Effective mass along ∇x from the ground state's density, in a hexagonal lattice with plane group p3

In the infinite continuum, H = −∇² + (∇²√ρ)/√ρ has ground state √ρ, where

ρ = 1 + 0.2 C₁ + 0.1 C₂ + 0.08 C₃ − 0.1 C₄
C₁ = cos x + cos y + cos(x − y)
C₂ = sin x − sin y − sin(x − y)
C₃ = sin(2x − y) − sin(x − 2y) − sin(x + y)
C₄ = sin 2x − sin 2y − sin(2x − 2y)

The coordinates are the phases of the reciprocal basis vectors, in which ∇² = ∂x² + ∂x∂y + ∂y². For small k along ∇x the lowest band is φ|k|². Bound φ = m/m*, which is also a mean-field condensate's superfluid fraction at this density.

Bounds are rounded outwards (lower ones down, upper ones up). Percentages come from the printed numbers.

For periodic u, the state √ρ exp(iκ(x + u)) has energy κ²J, where J = ⟨ρ|∇(x + u)|²⟩ is a mean over the cell. The best u is exact to order κ², so φ = min J. Subdividing the cell proves 0.18 ≤ ρ ≤ 1.61, so φ ≥ 0.18. By Cauchy–Schwarz, any conserved current also gives a lower bound. A uniform one gives φ ≥ 1/⟨1/ρ⟩ ≥ 0.85. At fixed x, ρ averages to 1 + 0.2 cos x + 0.1 sin x − 0.1 sin 2x, so the best u(x) gives the harmonic mean of that, φ ≤ 0.966.

Any u has a residual r = ∇·ρ∇(x + u), and correcting it would lower J by exactly ⟨r (−∇·ρ∇)⁻¹ r⟩. Replacing ρ there by its extremes puts the minimum between J − R/0.18 and J − R/1.61, where R = ⟨r (−∇²)⁻¹ r⟩. These 32 waves are needed, with −∇²f = tf:

wave | t | mean square
f₁ = cos x | 1 | 1/2
f₂ = sin x | 1 | 1/2
f₃ = cos(x − y) | 1 | 1/2
f₄ = sin(x − y) | 1 | 1/2
f₅ = cos y | 1 | 1/2
f₆ = sin y | 1 | 1/2
f₇ = cos(2x − y) | 3 | 1/2
f₈ = cos(x + y) | 3 | 1/2
f₉ = cos 2x | 4 | 1/2
f₁₀ = cos(2x − 2y) | 4 | 1/2
f₁₁ = cos 2y | 4 | 1/2
f₁₂ = sin(2x − y) | 3 | 1/2
f₁₃ = sin(x + y) | 3 | 1/2
f₁₄ = cos(x − 2y) | 3 | 1/2
f₁₅ = sin(x − 2y) | 3 | 1/2
f₁₆ = sin 2x | 4 | 1/2
f₁₇ = sin(2x − 2y) | 4 | 1/2
f₁₈ = sin 2y | 4 | 1/2
f₁₉ = cos(3x − y) | 7 | 1/2
f₂₀ = sin(3x − y) | 7 | 1/2
f₂₁ = cos(3x − 2y) | 7 | 1/2
f₂₂ = sin(3x − 2y) | 7 | 1/2
f₂₃ = cos(2x + y) | 7 | 1/2
f₂₄ = sin(2x + y) | 7 | 1/2
f₂₅ = cos(2x − 3y) | 7 | 1/2
f₂₆ = cos(x + 2y) | 7 | 1/2
f₂₇ = sin(x + 2y) | 7 | 1/2
f₂₈ = cos(x − 3y) | 7 | 1/2
f₂₉ = cos 3x | 9 | 1/2
f₃₀ = sin 3x | 9 | 1/2
f₃₁ = cos(3x − 3y) | 9 | 1/2
f₃₂ = cos 3y | 9 | 1/2

∇x·∇C₁ = −f₂ − 0.5 f₄ − 0.5 f₆, ∇x·∇C₂ = f₁ − 0.5 f₃ − 0.5 f₅, ∇x·∇C₃ = 1.5 f₇ − 1.5 f₈ and ∇x·∇C₄ = 2 f₉ − f₁₀ − f₁₁. So u = 0 has r = 0.1 f₁ − 0.2 f₂ − 0.05 f₃ − 0.1 f₄ − 0.05 f₅ − 0.1 f₆ + 0.12 f₇ − 0.12 f₈ − 0.2 f₉ + 0.1 f₁₀ + 0.1 f₁₁ and R = 0.1²×(1/2)/1 + 0.2²×(1/2)/1 + 0.05²×(1/2)/1 + 0.1²×(1/2)/1 + 0.05²×(1/2)/1 + 0.1²×(1/2)/1 + 0.12²×(1/2)/3 + 0.12²×(1/2)/3 + 0.2²×(1/2)/4 + 0.1²×(1/2)/4 + 0.1²×(1/2)/4 ≈ 0.04980, giving 0.723 ≤ φ ≤ 0.970, which gains nothing from below. Next vary u in f₁, f₂, f₄ and f₆.

−∇·(C₁∇f₁) = (1/4) f₃ + (1/4) f₅ + (3/4) f₇ + (3/4) f₈ + f₉
−∇·(C₂∇f₁) = (1/4) f₄ + (1/4) f₆ − (3/4) f₁₂ − (3/4) f₁₃ + f₁₆
−∇·(C₃∇f₁) = −(1/4) f₄ + (1/4) f₆ − (1/2) f₁₇ + (1/2) f₁₈ + (5/4) f₂₀ − (5/4) f₂₄
−∇·(C₄∇f₁) = −(1/2) f₂ − f₂₂ − f₂₇ + (3/2) f₃₀
−∇·(C₁∇f₂) = (1/4) f₄ + (1/4) f₆ + (3/4) f₁₂ + (3/4) f₁₃ + f₁₆
−∇·(C₂∇f₂) = −(1/4) f₃ − (1/4) f₅ + (3/4) f₇ + (3/4) f₈ − f₉
−∇·(C₃∇f₂) = −(1/4) f₃ + (1/4) f₅ + (1/2) f₁₀ − (1/2) f₁₁ − (5/4) f₁₉ + (5/4) f₂₃
−∇·(C₄∇f₂) = −(1/2) f₁ + f₂₁ + f₂₆ − (3/2) f₂₉
−∇·(C₁∇f₄) = (1/4) f₂ − (1/4) f₆ + (3/4) f₁₂ + (3/4) f₁₅ + f₁₇
−∇·(C₂∇f₄) = (1/4) f₁ + (1/4) f₅ − (3/4) f₇ + f₁₀ − (3/4) f₁₄
−∇·(C₃∇f₄) = −(1/4) f₁ + (1/4) f₅ + (1/2) f₉ − (1/2) f₁₁ − (5/4) f₂₁ + (5/4) f₂₅
−∇·(C₄∇f₄) = (1/2) f₃ − f₁₉ − f₂₈ + (3/2) f₃₁
−∇·(C₁∇f₆) = (1/4) f₂ − (1/4) f₄ + (3/4) f₁₃ − (3/4) f₁₅ + f₁₈
−∇·(C₂∇f₆) = (1/4) f₁ + (1/4) f₃ − (3/4) f₈ + f₁₁ − (3/4) f₁₄
−∇·(C₃∇f₆) = (1/4) f₁ − (1/4) f₃ − (1/2) f₉ + (1/2) f₁₀ + (5/4) f₂₆ − (5/4) f₂₈
−∇·(C₄∇f₆) = (1/2) f₅ − f₂₃ − f₂₅ + (3/2) f₃₂

With coefficients c₁, c₂, c₄ and c₆, J = 1 − 0.1 c₁ + 0.2 c₂ + 0.1 c₄ + 0.1 c₆ + 0.5 c₁² + 0.05 c₁c₂ + 0.005 c₁c₄ + 0.045 c₁c₆ + 0.5 c₂² + 0.05 c₂c₄ + 0.05 c₂c₆ + 0.5 c₄² − 0.05 c₄c₆ + 0.5 c₆². Near its minimum, u = 0.11 f₁ − 0.2 f₂ − 0.1 f₄ − 0.1 f₆ has J ≈ 0.965 and
r = 0.005 f₁ + 0.0045 f₂ − 0.069 f₃ + 0.00445 f₄ − 0.057 f₅ + 0.00005 f₆ + 0.111 f₇ − 0.129 f₈ − 0.242 f₉ + 0.122 f₁₀ + 0.098 f₁₁ + 0.05325 f₁₂ + 0.05325 f₁₃ − 0.015 f₁₄ + 0.029 f₁₆ + 0.0244 f₁₇ + 0.0156 f₁₈ − 0.01 f₁₉ − 0.011 f₂₀ − 0.03 f₂₁ − 0.011 f₂₂ + 0.03 f₂₃ + 0.011 f₂₄ + 0.02 f₂₅ − 0.01 f₂₆ − 0.011 f₂₇ + 0.03 f₂₉ + 0.0165 f₃₀ − 0.015 f₃₁ − 0.015 f₃₂.
Then R ≈ 0.02073 (its largest parts being 35% from f₉, 13% from f₈ and 11% from f₃), so 0.84 ≤ φ ≤ 0.96. The best u has the symmetry of ∇x·∇ρ, and all such waves up to a cutoff give:

symmetrized waves in u | J ≤ | φ ≥ | φ ≤ | width/(1 − φ) | time
18 with t ≤ 4 | 0.943 | 0.930 | 0.942 | 20% | 1 ms
42 with t ≤ 12 | 0.9403 | 0.9375 | 0.9400 | 4.1% | 1 ms
96 with t ≤ 27 | 0.93962 | 0.93943 | 0.93960 | 0.28% | 2 ms
222 with t ≤ 61 | 0.9395604 | 0.9395558 | 0.9395599 | 0.0068% | 14 ms
378 with t ≤ 103 | 0.93955897 | 0.93955879 | 0.93955895 | 0.00026% | 21 ms

So 1.06432917 ≤ m*/m ≤ 1.06432936. Second order in ρ − 1 gives 1 − 0.04980, which is provably too high, by about 18% of 1 − φ.

Changing the modulation gives:

ρ | second order | certified φ
1 + 0.1 C₁ + 0.05 C₂ + 0.04 C₃ − 0.05 C₄ | 0.9876 | [0.9867, 0.9868]
1 − 0.1 C₁ − 0.05 C₂ − 0.04 C₃ + 0.05 C₄ | 0.9876 | [0.9878, 0.9879]
1 + 0.1 C₂ + 0.08 C₃ − 0.1 C₄ | 0.9802 | [0.9793, 0.9794]
1 + 0.2 C₁ + 0.08 C₃ − 0.1 C₄ | 0.9577 | [0.9567, 0.9568]
1 + 0.2 C₁ + 0.1 C₂ − 0.1 C₄ | 0.9550 | [0.9451, 0.9452]
1 + 0.2 C₁ + 0.1 C₂ + 0.08 C₃ | 0.9577 | [0.9557, 0.9558]